A spin-1 Coulomb problem with Rashba coupling, in a Zeeman field

In effective atomic units, H = ½p² + ½(S_xp_y − S_yp_x) − S_z − 1/r, with spin-1 matrices S. Enclose E, the lowest level with J_z = L_z + S_z = 1, in the 2D continuum.

Bounds, including intermediate ones, are rounded outwards (lower ones down, upper ones up), and each ε up to which W ≥ 0 is proved is rounded down. Gaps and percentages come from the printed numbers.

Without the attraction, H₀ has the lowest band ½p² − √((½p_y)² + (½p_x)² + 1²). At its minimum the spin lies along the field, and the energy is E₀ = −1.

Absorbing the coupling into a matrix gauge field costs at most (0.25 + 0.25)/2, so the diamagnetic inequality gives E ≥ −2 − 0.25 − 1 = −3.25. Giving 0.415p² to the attraction puts its lowest level in this sector, n = 1/2, at −2/0.83. Then the band of H₀ − 0.415p² starts at −0.5²/0.34 − 0.17·1²/0.5 = −457/425. Together, E ≥ −3.485. From above, the trial function e^(−λr) with n, m, spin = 1/2, 0, +1 has ⟨H⟩ = 0.5λ² − 2λ − 1, and λ = 2 gives E ≤ −3.

To prove E ≥ ε, show that H − ε has no negative eigenvalue. For a share t of the kinetic energy, write H − ε = [t(p² + λ²)/2 − 1/r] + W. The bracket is diagonal in the Sturmians, which are Coulomb functions with the common exponent λ and ⟨1/r⟩ = 1. Its entries are tλn − 1, with n = radial nodes + |m| + ½, so only the first few are negative. If W ≥ 0, then W ≥ WP(PWP)⁻¹PW for any projector P (Aronszajn), and with P on a few Sturmians that leaves a finite matrix. For one function φ, with w = ⟨s, Wφ⟩ on each Sturmian s, the determinant changes sign, so that one negative eigenvalue is lifted, if ⟨φ, Wφ⟩ + Σw²/(tλn − 1) < 0. Sturmians left out of a table have w = 0.

Take t = 0.834, λ = 2.2 and ε = −3.107. Then the band of H₀ − 0.417p² starts at −0.5²/0.332 − 0.166·1²/0.5 ≥ −1.08502. That is at least ε + tλ²/2 = −1.08872, so W ≥ 0. For the single Sturmian φ with n, m, spin = 1/2, 0, +1,
  Wφ = [0.1826/r + 0.687 + ½(S_xp_y − S_yp_x) − S_z]φ.
The table has each operator's element between s and φ at λ = 1. By scaling, w is their sum with the weights 0.687/2.2 ≈ 0.312273, 0.5 and −1/2.2 ≈ −0.454545, plus 0.1826 for s = φ.
s (n, m, spin) | overlap | S_xp_y − S_yp_x | S_z | w | tλn − 1 | w²/(tλn − 1)
1/2, 0, +1 | 1/2 | 0 | 1/2 | 0.11146 | −0.0826 | −0.15040
3/2, 0, +1 | −1/2 | 0 | −1/2 | 0.071136 | 1.7522 | 0.0028880
3/2, 1, 0 | 0 | 1/2 | 0 | 0.25000 | 1.7522 | 0.035669
The last column and ⟨φ, Wφ⟩ = 0.11146 add up to −3.8e-4 < 0. That lifts the bracket's only negative entry, so E ≥ −3.107.

A mixture φ = Σ c·s does better, at t = 0.67, λ = 2.5 and ε = −3.1. Then the band of H₀ − 0.335p² starts at −1. That covers ε + tλ²/2 = −1.00625. With ⟨X⟩ for ⟨s, Xφ⟩ at λ = 2.5,
  w = ⟨s, Wφ⟩ = 0.825·n·c − 0.025⟨1⟩ + 0.5⟨S_xp_y − S_yp_x⟩ − ⟨S_z⟩.
s (n, m, spin) | c | ⟨1⟩ | ⟨S_xp_y − S_yp_x⟩ | ⟨S_z⟩ | w | tλn − 1 | w²/(tλn − 1)
1/2, 0, +1 | 10 | 2.2000 | −0.50000 | 2.2000 | 1.6200 | −0.1625 | −16.150
3/2, 0, +1 | −1 | −2.6000 | 0 | −2.6000 | 1.4275 | 1.5125 | 1.3473
3/2, 1, 0 | −1 | −0.60000 | 5.0000 | 0 | 1.2775 | 1.5125 | 1.0790
5/2, 0, +1 | 0 | 0.40000 | 0.50000 | 0.40000 | −0.16000 | 3.1875 | 0.00803
5/2, 1, 0 | 0 | 0.34641 | −0.86603 | 0 | −0.44168 | 3.1875 | 0.0612
5/2, 2, −1 | 0 | 0 | −1.22474 | 0 | −0.61237 | 3.1875 | 0.118
Here Σ cw = 13.50 and the last column sums to −13.54. Their total is negative, so E ≥ −3.1.

Now P takes all Sturmians with n ≤ N. The upper bound is Rayleigh–Ritz's in the same shells, with its own λ, and both are checked in interval arithmetic.
N | functions | λ | t | lower | upper | gap/binding | seconds, given λ
1/2 | 1 | 2.3 | 0.79 | −3.105 | −3.000 | 0.050 | 0.009
3/2 | 3 | 2.3 | 0.787 | −3.09455 | −3.0917 | 0.0014 | 0.01
5/2 | 6 | 2.4 | 0.727 | −3.09391592 | −3.0939112 | 2.3e-6 | 0.01
9/2 | 12 | 2.4 | 0.72 | −3.09391531354 | −3.09391531336 | 8.6e-11 | 0.009
The binding energy obeys 2.09391531336 ≤ E₀ − E ≤ 2.09391531354, and relative gaps use its lower end. The earlier lower bounds fall short of the best upper one by 7.5% (diamagnetic inequality), 19% (shared kinetic energy), 0.62% (one-function projection) and 0.29% (mixture).

Perturbation theory from −2 adds −1 at first order, and −0.125 (|m| = 1) at second order. Its total, −3.1250, is below the best lower bound by 1.5% of the binding energy.

At N = 3/2 and λ = 2.3, a small t leaves more Sturmians with tλn < 1, and a large t makes W ≥ 0 fail sooner:
t | 1/(tλ) | W ≥ 0 is proved up to ε = | lower
0.08 | 5.43 | −1.212 | none found
0.2 | 2.17 | −1.529 | −3.185
0.4 | 1.09 | −2.058 | −3.1016
0.787 | 0.552 | −3.0945 | −3.09455
0.89 | 0.489 | −3.711 | −3.711

The best Ritz function's moments (uncertified), with the first trial's in brackets, are ⟨1/r⟩ ≈ 4.04 (4.00), ⟨r⟩ ≈ 0.491 (0.500), ⟨S_xp_y − S_yp_x⟩ ≈ −0.383 (0) and ⟨S_z⟩ ≈ 0.976 (1.00). The weights of abs(m) = 0 and 1 are 0.9765 and 0.0232, with the rest at higher abs(m).

Varying the Zeeman field:
Zeeman field | E₀ | binding at least | at most
0 | −0.125 | 2.0027 | 2.0028
0.5 | −0.5 | 2.1078 | 2.1079
1 | −1 | 2.0939 | 2.0940
2 | −2 | 2.0752 | 2.0753
4 | −4 | 2.0547 | 2.0548
So the binding energy isn't monotonic in it.

The sector's lowest level of H + gS_z is concave in g, and its slope is the mean ⟨S_z⟩. So the chords between lower bounds at ±g and E ≤ −3.09391531336 enclose that mean.
g | lower at g | lower at −g | mean ≥ | ≤
0.3 | −2.80174856100 | −3.38731986496 | 0.9738 | 0.9781
0.03 | −3.06463723984 | −3.12320565535 | 0.97593 | 0.97635
0.003 | −3.09098694851 | −3.09684380124 | 0.976121 | 0.976163